A particle in a decomino

· A · · · ·
· B · · · ·
· C D E F G
H I J · · ·

A to J are unit squares. Bound the lowest eigenvalue λ of the continuum −∇² in the lettered region, with ψ = 0 on its walls. How is the kinetic energy shared between the directions?

Bounds, including the ranges in percent, are rounded outwards (lower ones down, upper ones up). Gaps and those ranges come from the printed bounds.

Enlarging the region lowers λ, so the enclosing 6×4 box gives λ ≥ π²(1/36 + 1/16) ≥ 0.8910. Rounding it into a disc of the same area 10 also lowers it (Faber–Krahn), so λ ≥ 2.4048²π/10 ≥ 1.816. Along a wall-to-wall chord of length ℓ, the kinetic energy is at least π²/ℓ² per unit probability. Summed over the axis-parallel chords through a point, 1/ℓ² is 1/25 + 1/16 = 41/400 in C; 1/16 + 1/9 = 25/144 in I; 1/25 + 1/4 = 29/100 in D; 1/9 + 1/4 = 13/36 in J; 1/25 + 1 = 26/25 in E, F and G; 1/16 + 1 = 17/16 in A and B; and no less in H. So λ ≥ 41π²/400 ≥ 1.011.

The inscribed 2×2 rectangle CDIJ gives λ ≤ π²/2 ≤ 4.935. A better trial state mixes the normalized ground states of four rectangles, each extended by zero: u₁ on CDIJ (2×2, level 4.935), u₂ on CDEFG (5×1, level 10.27), u₃ on ABCI (1×4, level 10.49) and u₄ on HIJ (3×1, level 10.97). Where they overlap, (∫uᵢuⱼ, ∫∇uᵢ·∇uⱼ) is (0.273, 0.784) for u₁u₂; (0.360, 1.12) for u₁u₃; (0.486, 1.74) for u₁u₄; (0.101, 0.103) for u₂u₃; (0.171, 0.295) for u₃u₄. These are rounded to the safe side, and ψ = 10u₁ + u₂ + u₃ + u₄ has ∫ψ² ≥ 125.924 and ∫|∇ψ|² ≤ 598.906, so λ ≤ 4.757.

Hersch's method gives each shared edge its own number p, and adds p∫ψ² over that edge to the energy on one side and −p∫ψ² on the other, which changes nothing in total. Each square then separates into intervals with these Robin coefficients at their ends (∞ at walls), and λ is at least the lowest square's level. The table gives each interval's two coefficients and its ground state, with rounded constants and coordinates measured within the square, and adds up the exact levels, each rounded down.

square | x ends: ground state | y ends: ground state | level ≥
A | (∞, ∞): sin(πx) | (−2.4, ∞): sinh(2.36(1−y)) | 9.86 − 5.56 = 4.30
B | (∞, ∞): sin(πx) | (−2.4, 2.4): exp(−2.4y) | 9.86 − 5.76 = 4.10
C | (∞, 0.3): sin(1.74x) | (−0.2, 2.4): sin(0.982(1−y) + 0.39) | 3.03 + 0.96 = 3.99
D | (−0.3, 2.4): sin(0.891(1−x) + 0.36) | (0.4, ∞): sin(1.79(1−y)) | 0.79 + 3.20 = 3.99
E | (−2.4, 2.4): exp(−2.4x) | (∞, ∞): sin(πy) | −5.76 + 9.86 = 4.10
F | (−2.4, 2.4): exp(−2.4x) | (∞, ∞): sin(πy) | −5.76 + 9.86 = 4.10
G | (−2.4, ∞): sinh(2.36(1−x)) | (∞, ∞): sin(πy) | −5.56 + 9.86 = 4.30
H | (∞, −2.4): sinh(2.36x) | (∞, ∞): sin(πy) | −5.56 + 9.86 = 4.30
I | (2.4, 0): cos(1.13(1−x)) | (∞, 0.2): sin(1.69y) | 1.27 + 2.85 = 4.12
J | (0, ∞): cos(πx/2) | (∞, −0.4): sin(1.26y) | 2.46 + 1.59 = 4.05

Hence λ ≥ 3.99, set by C and D. Subdividing tightens this. Each row below uses the optimal p on its grid for the lower bound, and Rayleigh–Ritz with piecewise biquadratic functions for the upper one. Graded parts grow as 1:3:5:… from both ends.

parts per side | numbers p | functions | lower | upper | gap/upper | time
1 | 10 | 21 | 4.04 | 4.42 | 8.6% | 8 ms
2 equal | 60 | 121 | 4.13 | 4.35 | 5.1% | 20 ms
4 equal | 280 | 561 | 4.222 | 4.322 | 2.3% | 40 ms
8 equal | 1200 | 2401 | 4.269 | 4.315 | 1.1% | 0.1 s
8 graded | 1200 | 2401 | 4.289 | 4.311 | 0.51% | 0.1 s
16 graded | 4960 | 9921 | 4.3034 | 4.3096 | 0.14% | 0.6 s

The certificate's 3.99 closes 87% of the gap between Faber–Krahn's 1.816 and the upper bound 4.3096.

Let T be the ground state's kinetic energy along the x axis. Multiplying that term by t is the same as dividing lengths along the axis by √t, and the new level is at most 4.3096 + (t − 1)T.

t | lower | upper | hence
0.25 | 2.3712 | 2.3774 | T ≤ 2.59
0.64 | 3.5400 | 3.5481 | T ≤ 2.14
0.81 | 3.9137 | 3.9227 | T ≤ 2.09
1.21 | 4.699 | 4.711 | T ≥ 1.85
1.44 | 5.112 | 5.127 | T ≥ 1.82
4 | 8.694 | 8.726 | T ≥ 1.46

With 4.3034 ≤ λ ≤ 4.3096, T is 42% to 49% of λ along x (the best trial state has 45.7%).